Lowest level of a polyomino of 15 squares with free and hard walls

· A B C ·
D E F G H
I J K L ·
M N O · ·

In the union of these 15 unit squares, a particle has the energy ∫|∇ψ|² + ∮αψ², so that ∂ψ/∂n + αψ = 0 on the boundary. Here α = ∞ (hard, ψ = 0) along the left of DIM and the right of C; and α = 0 (free, or Neumann) on every other wall. Bound the lowest eigenvalue λ, in the continuum. How does λ respond to a change of one wall?

Bounds are rounded outwards (lower ones down, upper ones up). Gaps come from the printed bounds.

Along a straight run of squares, the energy per unit probability is at least the lowest level of an interval with the same length and end coefficients.

direction | runs | length | α at the ends | level ≥
along x | ABC, MNO | 3 | 0, ∞ | 0.274
along x | DEFGH | 5 | 0, ∞ | 0.098
along x | IJKL | 4 | 0, ∞ | 0.154
along y | AEJN, BFKO | 4 | 0, 0 | 0
along y | CGL, DIM | 3 | 0, 0 | 0
along y | H | 1 | 0, 0 | 0

No square's two runs are cheaper than D's, so slicing gives λ ≥ 0.098.

From above, try a piecewise bilinear ψ with these corner values:

 · 15 14  9  0  ·
 0 11 14 11  0  8
 0  9 14 14 12  6
 0  9 15 17 16  ·
 0  9 16 18  ·  ·

Summed over A to O, ∫|∇ψ|² = (46 + 106 + 610 + 610 + 106 + 36 + 672 + 352 + 486 + 184 + 34 + 88 + 486 + 256 + 30)/6 = 2051/3 and ∫ψ² = (6580 + 5236 + 1204 + 1204 + 5236 + 6336 + 3396 + 1648 + 972 + 5062 + 8116 + 7876 + 972 + 5530 + 9816)/36 = 17296/9. So λ ≤ 6153/17296 ≤ 0.3558.

Hersch's method gives each shared edge its own number p, and adds p∫ψ² over that edge to the energy on one side and −p∫ψ² on the other, which changes nothing in total. Each square then separates into intervals with these Robin coefficients at their ends (α at walls), and λ is at least the lowest square's level. The table gives each interval's two coefficients and its ground state, with rounded constants and coordinates measured within the square, and adds up the exact levels, each rounded down.

square | x ends: ground state | y ends: ground state | level ≥
A | (0, −0.01): cosh(0.100x) | (0.27, 0): cos(0.497(1−y)) | −0.011 + 0.247 = 0.236
B | (0.01, 0.38): cos(0.590x − 0.017) | (−0.1, 0): cosh(0.322(1−y)) | 0.347 − 0.104 = 0.243
C | (−0.38, ∞): sin(1.28(1−x)) | (−0.98, 0): cosh(1.18(1−y)) | 1.645 − 1.400 = 0.245
D | (∞, −0.95): sin(0.385x) | (0.1, 0): cos(0.311(1−y)) | 0.148 + 0.096 = 0.244
E | (0.95, −0.15): cos(0.718x − 0.92) | (0.02, −0.27): cosh(0.527y + 0.038) | 0.515 − 0.279 = 0.236
F | (0.15, 0.08): cos(0.474x − 0.31) | (−0.08, 0.1): cos(0.109y + 0.63) | 0.224 + 0.011 = 0.235
G | (−0.08, −0.26): cosh(0.599x − 0.13) | (−0.1, 0.98): cos(0.774y + 0.13) | −0.359 + 0.598 = 0.239
H | (0.26, 0): cos(0.489(1−x)) | (0, 0): 1 | 0.238
I | (∞, −0.88): sin(0.593x) | (0.01, −0.1): cosh(0.306y + 0.033) | 0.351 − 0.094 = 0.257
J | (0.88, −0.31): sin(0.499x + 0.52) | (0.01, −0.02): cosh(0.101y + 0.099) | 0.249 − 0.011 = 0.238
K | (0.31, −0.15): cos(0.328x − 0.76) | (0.05, 0.08): cos(0.358y − 0.14) | 0.107 + 0.128 = 0.235
L | (0.15, 0): cos(0.378(1−x)) | (0, 0.1): cos(0.311y) | 0.142 + 0.096 = 0.238
M | (∞, −0.91): sin(0.515x) | (0, −0.01): cosh(0.100y) | 0.265 − 0.011 = 0.254
N | (0.91, −0.32): sin(0.499x + 0.50) | (0, −0.01): cosh(0.100y) | 0.248 − 0.011 = 0.237
O | (0.32, 0): cos(0.537(1−x)) | (0, −0.05): cosh(0.225y) | 0.288 − 0.051 = 0.237

Hence λ ≥ 0.235, set by F and K. Subdividing tightens this. Each row below uses the optimal p on its grid for the lower bound, and Rayleigh–Ritz with piecewise biquadratic functions for the upper one. Graded parts grow as 1:3:5:… from both ends.

parts per side | numbers p | functions | lower | upper | gap/upper | time
1 | 21 | 69 | 0.239 | 0.320 | 25% | 9 ms
2 equal | 102 | 259 | 0.260 | 0.311 | 16% | 20 ms
4 graded | 444 | 999 | 0.279 | 0.302 | 7.6% | 50 ms
8 graded | 1848 | 3919 | 0.2890 | 0.2983 | 3.1% | 0.2 s
16 graded | 7536 | 15519 | 0.2931 | 0.2969 | 1.3% | 1.0 s

With a single wall changed, the same two methods give these enclosures of λ, for seven of the twelve walls.

wall | α | lower | upper
left of DIM | ∞ → 0 | 0.0743 | 0.0760
right of C | ∞ → 0 | 0.1145 | 0.1147
right of H | 0 → ∞ | 0.3355 | 0.3375
right of L | 0 → ∞ | 0.4340 | 0.4379
right of O | 0 → ∞ | 0.448 | 0.463
top of ABC | 0 → ∞ | 0.4076 | 0.4136
bottom of MNO | 0 → ∞ | 0.4184 | 0.4273